Bounds on the charge gap of an eight-site piece of the square lattice in the Hubbard model

The sites, with one orbital each, lie on a square grid:

 1   2   3   4   5
     6   7   8

The nine nearest-neighbour bonds are 1–2–3–4–5, 6–7–8, 2–6, 3–7 and 4–8. The Hamiltonian is H = −t Σ hᵢⱼ + U Σ nᵢ↑nᵢ↓, where hᵢⱼ = Σσ (c†ᵢσ cⱼσ + h.c.) hops along a bond. Here t = 1 and U = 12, so energies are in units of t.

E(N) is the lowest energy of this finite lattice model with N electrons and any spin. We bound Δ = E(9) + E(7) − 2E(8).

Bounds are rounded outwards (lower ones down, upper ones up). Differences and percentages come from the printed numbers.

The one-electron levels are ±2.5243, ±1.4142, ±0.7923 and 0 (twice), so eight free electrons leave an open shell, with two in the two orbitals at 0. The graph is bipartite, so particle–hole symmetry gives E(9) = E(7) + 12.

energy | N = 7 | N = 8 | N = 9 | second difference
free electrons | −9.4616 | −9.4616 | −9.4616 | 0.0000
least interaction energy | 0 | 0 | 12 | 12
best determinant found (upper bounds) | −2.790 | −1.475 | 9.210 | 9.370
Lanczos vector (upper bounds) | −3.584 | −1.869 | 8.416 | 8.570

The Lanczos vectors have spins 1/2, 1 and 1/2. To prove Δ > 0, lower bounds on E(7) and E(9) must add up to more than 2×(−1.869) = −3.738. For each N we minimize ⟨H⟩ over moments for which ⟨A†B⟩ is a positive semidefinite matrix and ⟨A†(Σnᵢ − N)⟩ = 0, averaging over the symmetry (1↔5, 2↔4, 6↔8), and verify the dual solution in interval arithmetic. For N = 7 and 9 every multiplet has a member with total Sᶻ = ½, so that is fixed too. At odd N, operators that lead to an impossible sector are set to annihilate the state. Rung 0 draws A and B from 1, cᵢσ, nᵢ, nᵢ↑nᵢ↓, cᵢ↑cᵢ↓ and the spins Sᵢ, and each later rung adds a family, all together with adjoints, spin-rotated images and i ↔ j.

rung | added | most moments | seconds | E(7) ≥ | E(8) ≥ | E(9) ≥ | Δ ≥ | Δ ≤
0 | – | 214 | 0.2 | −9.462 | −9.462 | 2.538 | −3.186 | 23.756
1 | nᵢ↓cᵢ↑ on the 8 sites | 304 | 0.2 | −5.306 | −2.681 | 6.694 | 5.126 | 10.194
2 | Sᶻᵢcⱼ↑ + S⁻ᵢcⱼ↓ on the 9 bonds | 680 | 0.8 | −4.405 | −2.195 | 7.595 | 6.928 | 9.222
3 | Sᶻᵢcₖ↑ + S⁻ᵢcₖ↓ on the 10 pairs i, k two bonds apart | 1393 | 4.1 | −4.215 | −1.972 | 7.785 | 7.308 | 8.776
4 | c†ᵢσ cⱼσ′ and cᵢσ cⱼσ′ on the 9 bonds | 1794 | 7.6 | −4.200 | −1.971 | 7.800 | 7.338 | 8.774
5 | three-site density matrices, ρ ⪰ 0 on the 14 connected triples | 2590 | 21 | −4.045 | −1.969 | 7.955 | 7.648 | 8.770
6 | Sᶻᵢ(nⱼ↓ − ½)cⱼ↑ + S⁻ᵢ(nⱼ↑ − ½)cⱼ↓ on the 9 bonds | 3174 | 38 | −3.905 | −1.912 | 8.095 | 7.928 | 8.656
7 | nᵢcⱼ↑ on the 9 bonds | 3927 | 54 | −3.890 | −1.910 | 8.110 | 7.958 | 8.652

Rung 1 is the first to prove Δ > 0. By the last, eight electrons are favoured over both 7 and 9 for every chemical potential between −1.869 + 3.890 = 2.021 and 8.110 + 1.869 = 9.979. Rung 2 shows that the determinants' 9.370 is too high. The last brackets on the three energies are 0.306, 0.041 and 0.306 wide, which makes that on Δ 0.694 wide, or 8.1% of the trial states' |Δ|.

Rung 5 gives these bounds when it is told less about the sector.

rung 5 with | E(7) ≥ | E(8) ≥ | E(9) ≥ | Δ ≥ | Δ ≤
no condition on Sᶻ | −4.060 | −1.969 | 7.940 | 7.618 | 8.770
only ⟨Σnᵢ⟩ = N | −4.063 | −1.969 | 7.937 | 7.612 | 8.770

These are some of the last rung's uncertified moments, with the symmetry-averaged trial states' in brackets.

moment | N = 7 | N = 8 | N = 9
⟨n₁⟩ | 0.952 (0.951) | 1.000 (1.000) | 1.048 (1.049)
⟨n₂⟩ | 0.854 (0.865) | 1.000 (1.000) | 1.146 (1.135)
⟨n₃⟩ | 0.810 (0.857) | 1.000 (1.000) | 1.190 (1.143)
⟨n₆⟩ | 0.874 (0.851) | 1.000 (1.000) | 1.126 (1.149)
⟨n₇⟩ | 0.831 (0.810) | 1.000 (1.000) | 1.169 (1.190)
Σ⟨nᵢ↑nᵢ↓⟩ | 0.109 (0.104) | 0.148 (0.143) | 1.109 (1.104)

Around other electron numbers, rung 5 gives:

N | E(N) ≥ | E(N) ≤ | Δ ≥ | trial Δ | Δ ≤
4 | −6.033 | −5.867 | – | – | –
5 | −5.968 | −5.708 | 0.000 | 0.534 | 1.054
6 | −5.383 | −5.015 | 0.017 | 0.738 | 1.474
7 | −4.045 | −3.584 | −0.184 | 0.284 | 1.206
8 | −1.969 | −1.869 | 7.648 | 8.570 | 8.770
9 | 7.955 | 8.416 | −0.184 | 0.284 | 1.206
10 | 18.617 | 18.985 | 0.017 | 0.738 | 1.474
11 | 30.032 | 30.292 | 0.000 | 0.534 | 1.054
12 | 41.967 | 42.133 | – | – | –